Temple's inequality for the quantum Blume–Capel model on a tetrahedron

The bonds ⟨ij⟩ are 1–2, 1–3, 1–4, 2–3, 2–4, 3–4. For spins 1, H = Σ J SᵢᶻSⱼᶻ + Σ D (Sᵢᶻ)² − Σ h Sᵢˣ. Enclose the lowest eigenvalue E₀ for
  (a) J = −2; D = −1; h = 4
  (b) J = −1; D = 2; h = 4

Bounds on energies and overlaps are rounded outwards (lower ones down, upper ones up). Percentages come from the rounded numbers as printed.

(a) To avoid roots, write each coefficient as ψ times √2 for every site with Sᶻ = 0. No off-diagonal element is positive, so by Perron–Frobenius some ground state is nonnegative and has every symmetry. Up to the site permutations (1 2 3 4) and (1 2), and flipping all spins, the amplitudes (with their weights) are ψ₁ on ↑↑↑↑ (2), ψ₂ on ↑↑↑0 (16), ψ₃ on ↑↑↑↓ (8), ψ₄ on ↑↑00 (48), ψ₅ on ↑↑0↓ (48), ψ₆ on ↑↑↓↓ (6), ψ₇ on ↑000 (64), ψ₈ on ↑00↓ (48), ψ₉ on 0000 (16). The weight w counts the configurations that share an amplitude, times 2 for each site with Sᶻ = 0. H is symmetric for the squared norm Σ wψ², and ⟨H⟩ = Σ wψ(Hψ)/Σ wψ². On the amplitudes, H acts as
  (Hψ)₁ = −16ψ₁ − 16ψ₂
  (Hψ)₂ = −2ψ₁ − 9ψ₂ − 2ψ₃ − 12ψ₄
  (Hψ)₃ = −4ψ₂ − 4ψ₃ − 12ψ₅
  (Hψ)₄ = −4ψ₂ − 4ψ₄ − 4ψ₅ − 8ψ₇
  (Hψ)₅ = −2ψ₃ − 4ψ₄ − ψ₅ − 2ψ₆ − 8ψ₈
  (Hψ)₆ = −16ψ₅
  (Hψ)₇ = −6ψ₄ − ψ₇ − 6ψ₈ − 4ψ₉
  (Hψ)₈ = −8ψ₅ − 8ψ₇
  (Hψ)₉ = −16ψ₇

Delete row and column 2. What is left maps (1, 1, 1, 1, 1, 1, 1, 1) to (−16, −16, −16, −17, −16, −17, −16, −16), so none of its levels is below the smallest entry-by-entry ratio of the second vector to the first (Barta). By interlacing, the second level of these equations is at least β = −17. Then ⟨(H − E₀)(H − β)⟩ ≥ 0 gives E₀ ≥ ⟨H⟩ − σ²/(β − ⟨H⟩), for a state of variance σ² with ⟨H⟩ < β (Temple), while E₀ ≤ ⟨H⟩.

ψ = (4, 1, 0, 0, 0, 0, 0, 0, 0) has Hψ = (−80, −17, −4, −4, 0, 0, 0, 0, 0), and
  ⟨ψ|ψ⟩ = 32 + 16 = 48
  ⟨ψ|Hψ⟩ = −640 − 272 = −912
  ⟨Hψ|Hψ⟩ = 12800 + 4624 + 128 + 768 = 18320
So ⟨H⟩ = −912/48 = −19 and σ² = 18320/48 − (912/48)² ≈ 20.6667. In terms of the three sums, Temple's bound is (β⟨ψ|Hψ⟩ − ⟨Hψ|Hψ⟩)/(β⟨ψ|ψ⟩ − ⟨ψ|Hψ⟩), so E₀ ≥ [−17·(−912) − 18320]/[−17·48 + 912] = −88/3 ≥ −29.3334.

ψ = (16, 5, 2, 2, 1, 1, 1, 1, 1) has Hψ = (−336, −105, −40, −40, −23, −16, −23, −16, −16), and
  ⟨ψ|ψ⟩ = 512 + 400 + 32 + 192 + 48 + 6 + 64 + 48 + 16 = 1318
  ⟨ψ|Hψ⟩ = −10752 − 8400 − 640 − 3840 − 1104 − 96 − 1472 − 768 − 256 = −27328
  ⟨Hψ|Hψ⟩ = 225792 + 176400 + 12800 + 76800 + 25392 + 1536 + 33856 + 12288 + 4096 = 568960
So ⟨H⟩ = −27328/1318 ≤ −20.7344 and σ² = 568960/1318 − (27328/1318)² ≈ 1.7671. Then E₀ ≥ [−17·(−27328) − 568960]/[−17·1318 + 27328] ≥ −21.2077. This state's squared overlap with the ground state is at least (β − ⟨H⟩)/(β − E₀) (Eckart), and so by the lower bound at least 0.887.

Hence −21.2077 ≤ E₀ ≤ −20.7344, a gap of 10% of the trial energy's depth below the best unsymmetrized configuration (at −16). Numerically (uncertified) E₀ ≈ −20.8083, so the lower bound has 84% of the slack.

(b) Now
  (Hψ)₁ = 2ψ₁ − 16ψ₂
  (Hψ)₂ = −2ψ₁ + 3ψ₂ − 2ψ₃ − 12ψ₄
  (Hψ)₃ = −4ψ₂ + 8ψ₃ − 12ψ₅
  (Hψ)₄ = −4ψ₂ + 3ψ₄ − 4ψ₅ − 8ψ₇
  (Hψ)₅ = −2ψ₃ − 4ψ₄ + 7ψ₅ − 2ψ₆ − 8ψ₈
  (Hψ)₆ = −16ψ₅ + 10ψ₆
  (Hψ)₇ = −6ψ₄ + 2ψ₇ − 6ψ₈ − 4ψ₉
  (Hψ)₈ = −8ψ₅ − 8ψ₇ + 5ψ₈
  (Hψ)₉ = −16ψ₇

Delete row and column 7. What is left maps (4, 3, 2, 2, 2, 2, 2, 1) to (−40, −27, −20, −14, −18, −12, −6, 0), so β = −10.

ψ = (3, 3, 2, 3, 2, 1, 3, 2, 4) has Hψ = (−42, −37, −20, −35, −20, −22, −40, −30, −48), and
  ⟨ψ|ψ⟩ = 18 + 144 + 32 + 432 + 192 + 6 + 576 + 192 + 256 = 1848
  ⟨ψ|Hψ⟩ = −252 − 1776 − 320 − 5040 − 1920 − 132 − 7680 − 2880 − 3072 = −23072
  ⟨Hψ|Hψ⟩ = 3528 + 21904 + 3200 + 58800 + 19200 + 2904 + 102400 + 43200 + 36864 = 292000
So ⟨H⟩ = −23072/1848 = −412/33 ≤ −12.4848 and σ² = 292000/1848 − (23072/1848)² ≈ 2.1372. Then E₀ ≥ [−10·(−23072) − 292000]/[−10·1848 + 23072] = −3830/287 ≥ −13.3450.

ψ = (12, 11, 6, 11, 7, 5, 13, 9, 16) has Hψ = (−152, −135, −80, −143, −89, −62, −158, −115, −208), and
  ⟨ψ|ψ⟩ = 288 + 1936 + 288 + 5808 + 2352 + 150 + 10816 + 3888 + 4096 = 29622
  ⟨ψ|Hψ⟩ = −3648 − 23760 − 3840 − 75504 − 29904 − 1860 − 131456 − 49680 − 53248 = −372900
  ⟨Hψ|Hψ⟩ = 46208 + 291600 + 51200 + 981552 + 380208 + 23064 + 1597696 + 634800 + 692224 = 4698552
So ⟨H⟩ = −372900/29622 ≤ −12.5886 and σ² = 4698552/29622 − (372900/29622)² ≈ 0.1437. Then E₀ ≥ [−10·(−372900) − 4698552]/[−10·29622 + 372900] ≥ −12.6442. This state's squared overlap with the ground state is at least 0.978.

Hence −12.6442 ≤ E₀ ≤ −12.5886, a gap of 0.44% of the trial energy's depth below the best unsymmetrized configuration (at 0). Numerically E₀ ≈ −12.5944, so the lower bound has 90% of the slack.